Young-diagram inequalities for an SU(5) strip with two sites, one pentagon and one hexagon per cell

For each n ∈ ℤ, the sites aₙ and bₙ have five states (colours), P swaps two sites, and

H = Σₙ [2 P(aₙ, aₙ₊₁) + P(aₙ, bₙ₊₁) + P(bₙ, aₙ₊₂)].

Bound the ground-state energy per cell, e, in exact rationals.

Bounds are rounded outwards (lower ones down, upper ones up), but values after ≈ are rounded to the nearest. The gap and percentages come from the printed bounds.

Averaged over n, let x = ⟨P(aₙ, aₙ₊₁)⟩ and y = ⟨P(aₙ, bₙ₊₁) + P(bₙ, aₙ₊₂)⟩/2, so that e = 2x + 2y. A block here is two groups of sites, with one coupling inside each and one between them. The sum P(A) of all swaps in a group equals Σ(column − row) over the boxes of its Young diagram, which has at most five rows and is written by row lengths. The swaps across are P(A; B) = P(A ∪ B) − P(A) − P(B), and α⊗β → γ gives the diagrams of A, B and A ∪ B. A block's lowest level, averaged over its images under the lattice's symmetries, is a linear inequality on the means, and a linear program combines these.

Single bonds give x ≥ −1 and y ≥ −1, so e ≥ −2 − 2 = −4. Such blocks of three, four, five or six gain nothing in x and y alone.

Bring in the uncoupled p = ⟨P(aₙ, bₙ) + P(bₙ, aₙ₊₁)⟩/2, which must cancel in the end:
- 2P(a₂, b₂; a₁) − P(a₂, b₂) is least for [11]⊗[1] → [111], at 2(−3 + 1) − (−1) = −3, tied with [2]⊗[1] → [21], so 2x + 2y − p ≥ −3.
- P(b₁, a₂, b₂, a₄, b₄; a₃) is least for [2111]⊗[1] → [21111], at −9 + 5 = −4, so 2x + 2y + p ≥ −4.
Then e = (1/2)(2x + 2y − p) + (1/2)(2x + 2y + p) ≥ −3/2 − 2 = −7/2 = −3.5. An optimal point is x = −3/4, y = −1, p = −1/2.

Bring in the uncoupled q = ⟨P(aₙ, aₙ₊₂)⟩ and r = ⟨P(aₙ, bₙ₊₂) + P(bₙ, aₙ₊₃)⟩/2, which must cancel in the end:
- 3P(a₁, a₃, b₃; a₂) − P(a₁, a₃, b₃) is least for [111]⊗[1] → [1111], at 3(−6 + 3) − (−3) = −6, tied with [21]⊗[1] → [211] and [3]⊗[1] → [31], so 6x + 3y − p − q − r ≥ −6.
- P(a₁, a₃, a₄; b₁, a₂, b₂) is least for [111]⊗[21] → [21111], at −9 + 3 − 0 = −6, tied with [21]⊗[111] → [21111], so 2x + 3y + 2p + q + r ≥ −6.
Then e = (1/5)(2x + 2y − p) + (1/5)(6x + 3y − p − q − r) + (1/5)(2x + 3y + 2p + q + r) + (2/5)y ≥ −3/5 − 6/5 − 6/5 − 2/5 = −17/5 = −3.4. An optimal point is x = −7/10, y = −1, p = −2/5, q = −2/5, r = −2/5.

All two-group blocks of up to six among seven consecutive sites (ordered a₁, b₁, a₂, …), with 9 unknowns, give e ≥ −117/35 ≈ −3.3429 from 8 inequalities, a separate certificate that is not printed. The uncoupled p, q and r were picked with hindsight, by trying subsets of the means in this program's certificate.

From above, take products of antisymmetrized blocks. A swap is −1 inside one, and between blocks its mean is the chance of equal colours. Periods of 1, 2, 3, 4 and 5 cells were searched.
- Single sites, repeated every two cells: give colour 1 to a₁, colour 2 to b₁, b₂ and colour 3 to a₂. Then x = 0 and y = 0, so e ≤ 0.
- Pairs, repeated every two cells: antisymmetrize b₁a₃ in colours {1, 2} and b₂a₄ in colours {3, 4}. Then x = 0 and y = (2×0 − 2×1)/4 = −1/2, so e ≤ −1.
- Up to five sites, repeated every five cells: antisymmetrize a₁b₁a₂a₃b₄ in a singlet and b₂b₃a₄a₅b₅ in a singlet. Then x = (−3×1 + 2×1/5)/5 = −13/25 and y = (5×1/5 − 5×1)/10 = −2/5, so e ≤ −46/25 = −1.84.

Numerically, weighted clusters of 7 sites certify e ≥ −3.216 (0.2 s), and a matrix-product state of bond dimension 32 certifies e ≤ −2.140 (29 s). The gap between the rational bounds −117/35 (from all two-group blocks) and −46/25 is 1.50, about 51% of the best upper bound's depth below the infinite-temperature energy of 0.8.

The matrix-product state has x = −0.665, y = −0.405, p = 0.019, q = −0.151 and r = 0.063 (uncertified).